The first gap of the optical superlattice −cos 2x + 2 cos 6x

An atom on the infinite line has H = −d²/dx² + V with V = −cos 2x + 2 cos 6x, of period π, in recoil units. Bound the gap between bands 1 and 2.

Bounds are rounded outwards (lower ones down, upper ones up). Percentages, and bounds on the gap for this V, come from the printed numbers.

V is even, so by Floquet theory gap n lies between the levels aₙ and bₙ that grow out of cos nx and sin nx. Here they are a₁ and b₁, of antiperiod π. Subdividing the period proves V ≥ v = −2.53, against −3 from the amplitudes alone.

a₁ is the lowest level among cos x, cos 3x, cos 5x, …, where
V cos x = −0.5 cos x − 0.5 cos 3x + cos 5x + cos 7x
V cos 3x = −0.5 cos x + cos 3x − 0.5 cos 5x + cos 9x
V cos 5x = cos x − 0.5 cos 3x − 0.5 cos 7x + cos 11x
Twice the mean of f(H − E)g, for f and g up to cos 5x, is the matrix

  [0.5 − E, −0.5, 1]
  [−0.5, 10 − E, −0.5]
  [1, −0.5, 25 − E]

At E = 0.436 its pivots in Gaussian elimination (exact in sign) are 0.0640, 5.66 and −0.512. As one is negative, min–max gives a₁ < 0.436. On the omitted waves H − E ≥ q² + v − E, where q ≥ 7 is the wave number. So the Schur complement is at least the matrix minus Σ uuᵀ/(q² + v − E), with u each wave's column of couplings. For the lower bound take E = 0.412:

omitted | u | denominator
cos 7x | (1, 0, −0.5) | 49 − 2.53 − 0.412 = 46.058
cos 9x | (0, 1, 0) | 81 − 2.53 − 0.412 = 78.058
cos 11x | (0, 0, 1) | 121 − 2.53 − 0.412 = 118.058

The entries that change are
(1, 1): 0.088 − 1/46.058 ≈ 0.066288
(1, 3): 1 + 0.5/46.058 ≈ 1.010856
(2, 2): 9.588 − 1/78.058 ≈ 9.575189
(3, 3): 24.588 − 0.25/46.058 − 1/118.058 ≈ 24.574102

The pivots become 0.0663, 5.80 and 0.413. As none is negative, a₁ ≥ 0.412.

b₁ is the lowest level among sin x, sin 3x, sin 5x, …, where
V sin x = 0.5 sin x − 0.5 sin 3x − sin 5x + sin 7x
V sin 3x = −0.5 sin x − sin 3x − 0.5 sin 5x + sin 9x
V sin 5x = −sin x − 0.5 sin 3x − 0.5 sin 7x + sin 11x
Up to sin 5x the matrix is

  [1.5 − E, −0.5, −1]
  [−0.5, 8 − E, −0.5]
  [−1, −0.5, 25 − E]

At E = 1.417 its pivots are 0.0830, 3.57 and −0.385. As one is negative, b₁ < 1.417. For the lower bound take E = 1.395:

omitted | u | denominator
sin 7x | (1, 0, −0.5) | 49 − 2.53 − 1.395 = 45.075
sin 9x | (0, 1, 0) | 81 − 2.53 − 1.395 = 77.075
sin 11x | (0, 0, 1) | 121 − 2.53 − 1.395 = 117.075

The entries that change are
(1, 1): 0.105 − 1/45.075 ≈ 0.0828148
(1, 3): −1 + 0.5/45.075 ≈ −0.9889074
(2, 2): 6.605 − 1/77.075 ≈ 6.5920256
(3, 3): 23.605 − 0.25/45.075 − 1/117.075 ≈ 23.5909122

The pivots become 0.0828, 3.57 and 0.0649. As none is negative, b₁ ≥ 1.395.

So 0.959 ≤ b₁ − a₁ ≤ 1.005. With other numbers of waves in each sector:

waves | a₁ | b₁ | uncertainty/gap | time
1 | [0.39, 0.51] | [1.38, 1.51] | 25% | 2 ms
2 | [0.409, 0.474] | [1.388, 1.462] | 14% | 2 ms
3 | [0.412, 0.436] | [1.395, 1.417] | 4.7% | 2 ms
4 | [0.413826, 0.413890] | [1.39621, 1.39634] | 0.020% | 2 ms
5 | [0.413827, 0.413844] | [1.396219, 1.396239] | 0.0038% | 2 ms
6 | [0.4138282, 0.4138310] | [1.3962196, 1.3962222] | 0.00055% | 3 ms

The gap therefore lies in [0.9823886, 0.9823940].

A band's Wannier function is centred on x = 0 if its two edges have the same parity, and on π/2 otherwise (Kohn, Zak). Certified with up to 24 waves, and rounded outwards:

band | bottom | top | centre
1 | a₀ ≥ −0.18 | a₁ ≤ 0.42 | 0
2 | b₁ ≥ 1.39 | b₂ ≤ 3.80 | 0
3 | a₂ ≥ 4.08 | b₃ ≤ 8.02 | π/2

Changing one amplitude:

amplitude of cos 6x | a₁ − b₁
−2 | [−1.01, −1.00]
0 | [−0.997, −0.996]
1 | [−0.990, −0.989]
2 | [−0.983, −0.982]
4 | [−0.968, −0.967]
6 | [−0.951, −0.950]